The Ising ferromagnet in a field on a three-dimensional net with coordination 6 and 7, from its Lee–Yang zeros

The infinite net has sites A, B and C in each cell (r₁,r₂,r₃). The bonds are A–A(0,1,0), A–A(0,0,1), A–B(−1,0,0), A–C, A–C(0,−1,−1), B–B(0,1,0), B–B(0,0,1), B–C, C–C(0,1,0), C–C(0,0,1) and their translates, where a bare letter means cell 0. Relative to all spins up, each bond of unlike spins has weight u = e^(−2βJ) = 3/5, and each down spin z = e^(−2βh) = 1/3. Bound p = lim (ln Z)/N per site.

Bounds, including that on the zeros' angle, are rounded outwards (lower ones down, upper ones up). Gaps come from the printed numbers.

By Lee and Yang all zeros lie at z = e^(iθ), so p is the mean of g(x) = ½ ln(4/9 + (1/3)x) over x = 2 − 2cos θ in [0, 4], and g's derivatives alternate in sign. The cluster expansion p = Σ bₖzᵏ gives cₖ = ⟨cos kθ⟩ = −k bₖ, and then ⟨x⟩ = 2 − 2c₁, ⟨x²⟩ = 6 − 8c₁ + 2c₂, and so on.

A cell has one site of coordination 6 and two sites of coordination 7, ten bonds, no triangles and 17 four-rings. Expanding the density of down spins on Weitz's tree of self-avoiding walks gives, per cell of three sites:
3b₁ = u⁶ + 2u⁷, so c₁ ≈ −0.03421
3b₂ = 2u¹⁰ + 2u¹¹ + (7/2)u¹² − 2u¹³ − 7u¹⁴, so c₂ ≈ −0.01258
3b₃ = 6u¹⁴ + 8u¹⁵ − 3u¹⁶ + 12u¹⁷ − (53/3)u¹⁸ − 62u¹⁹ + 15u²⁰ + (128/3)u²¹, so c₃ ≈ −0.005560
3b₄ = u¹⁶ + 22u¹⁸ + 36u¹⁹ − 23u²⁰ − 30u²¹ + 63u²² − 186u²³ − (1773/4)u²⁴ + 322u²⁵ + 699u²⁶ − 142u²⁷ − (639/2)u²⁸, so c₄ ≈ −0.002983
3b₅ = 8u²⁰ + 8u²¹ + 67u²² + 194u²³ − 134u²⁴ − 334u²⁵ + 208u²⁶ − 134u²⁷ − 1891u²⁸ − 1900u²⁹ + (23771/5)u³⁰ + 7170u³¹ − 4467u³² − 7682u³³ + 1455u³⁴ + (13392/5)u³⁵, so c₅ ≈ −0.001702
3b₆ = 2u²² + 48u²⁴ + 92u²⁵ + 238u²⁶ + 716u²⁷ − 233u²⁸ − 2478u²⁹ + (86/3)u³⁰ + 1288u³¹ − (15353/2)u³² − (30958/3)u³³ + 6966u³⁴ + 50630u³⁵ + (270913/6)u³⁶ − 83564u³⁷ − 105387u³⁸ + (177604/3)u³⁹ + (169965/2)u⁴⁰ − 15566u⁴¹ − (72364/3)u⁴², so c₆ ≈ −0.001040

For k = 0, 1, …, the moments mₖ = ⟨xᵏ⟩ begin 1, 161596/78125, then about 6.24855, 20.8866, 73.2105, 263.795. The means of (4 − x)xᵏ begin 150904/78125, then about 2.02516, 4.10763, 10.3358, 29.0471. These means, and the rules and series below, use the unrounded cₖ.

A Gauss, Radau or Lobatto rule replaces the spectrum by a few weighted nodes with the same moments up to order K, fixing none, one or both ends of x's range as nodes. The others are the roots of a polynomial that is orthogonal under the weight which vanishes at those ends. The rule integrates a Hermite interpolant of g, whose remainder has one sign, so rules with a node at 0 give lower bounds and the others upper bounds.
K = 1: Lobatto gives 0.4829 g(0) + 0.5171 g(4) ≈ −0.19580 + 0.14876, so p ≥ −0.048.
   Gauss gives g(2.068), so p ≤ 0.063.
K = 2: Radau gives 0.3153 g(0) + 0.6847 g(3.021) ≈ −0.1278 + 0.1275, so p ≥ −0.001.
   Radau gives 0.65443 g(1.0485) + 0.3456 g(4) ≈ −0.0755 + 0.0994, so p ≤ 0.024.
K = 3: Lobatto gives 0.23328 g(0) + 0.50639 g(2.0283) + 0.26033 g(4) ≈ −0.0946 + 0.0288 + 0.0749, so p ≥ 0.0091.
   Gauss, from the roots of x² − 4.0413x + 2.1105, gives 0.4830 g(0.6162) + 0.51702 g(3.4251) ≈ −0.10409 + 0.11925, so p ≤ 0.0152.
K = 4: Radau, from the roots of x² − 5.0312x + 5.1011, gives 0.18485 g(0) + 0.39953 g(1.4078) + 0.41562 g(3.6234) ≈ −0.07495 − 0.01803 + 0.10435, so p ≥ 0.0113.
   Radau, from the roots of x² − 3.03838x + 1.05902, gives 0.38145 g(0.40164) + 0.4100 g(2.637) + 0.2085 g(4) ≈ −0.1044 + 0.0574 + 0.0600, so p ≤ 0.0130.

Gaps are relative to the last row's midpoint, p ≈ 0.0122.
K | p ≥ | p ≤ | gap/p
5 | 0.01195 | 0.01241 | 3.8%
6 | 0.01211 | 0.01225 | 1.1%
7 | 0.012164 | 0.012202 | 0.31%
These rules and 7 exact moments took 2 s. Up to K = 2 the lower rules don't beat the trivial p ≥ 0. The cluster expansion begins with about 0.01140 + 0.0006989 + 6.865×10⁻⁵ + 9.207×10⁻⁶ ≈ 0.01218. Over a range of z, until the bounds grow wide, K = 7 gives:
z | p ≥ | p ≤
1/10 | 0.003486 | 0.003487
1/4 | 0.008977 | 0.008981
1/3 | 0.012164 | 0.012202
1/2 | 0.01850 | 0.01945

The magnetization is M = ⟨(8/9)/(4/9 + (1/3)x)⟩. That function's derivatives have the opposite signs, so the K = 7 rules swap sides and give 0.97359 ≤ M ≤ 0.97419. The lowest node of the upper rule for p, x = 0.159, proves that zeros come within 0.402 radians of z = 1.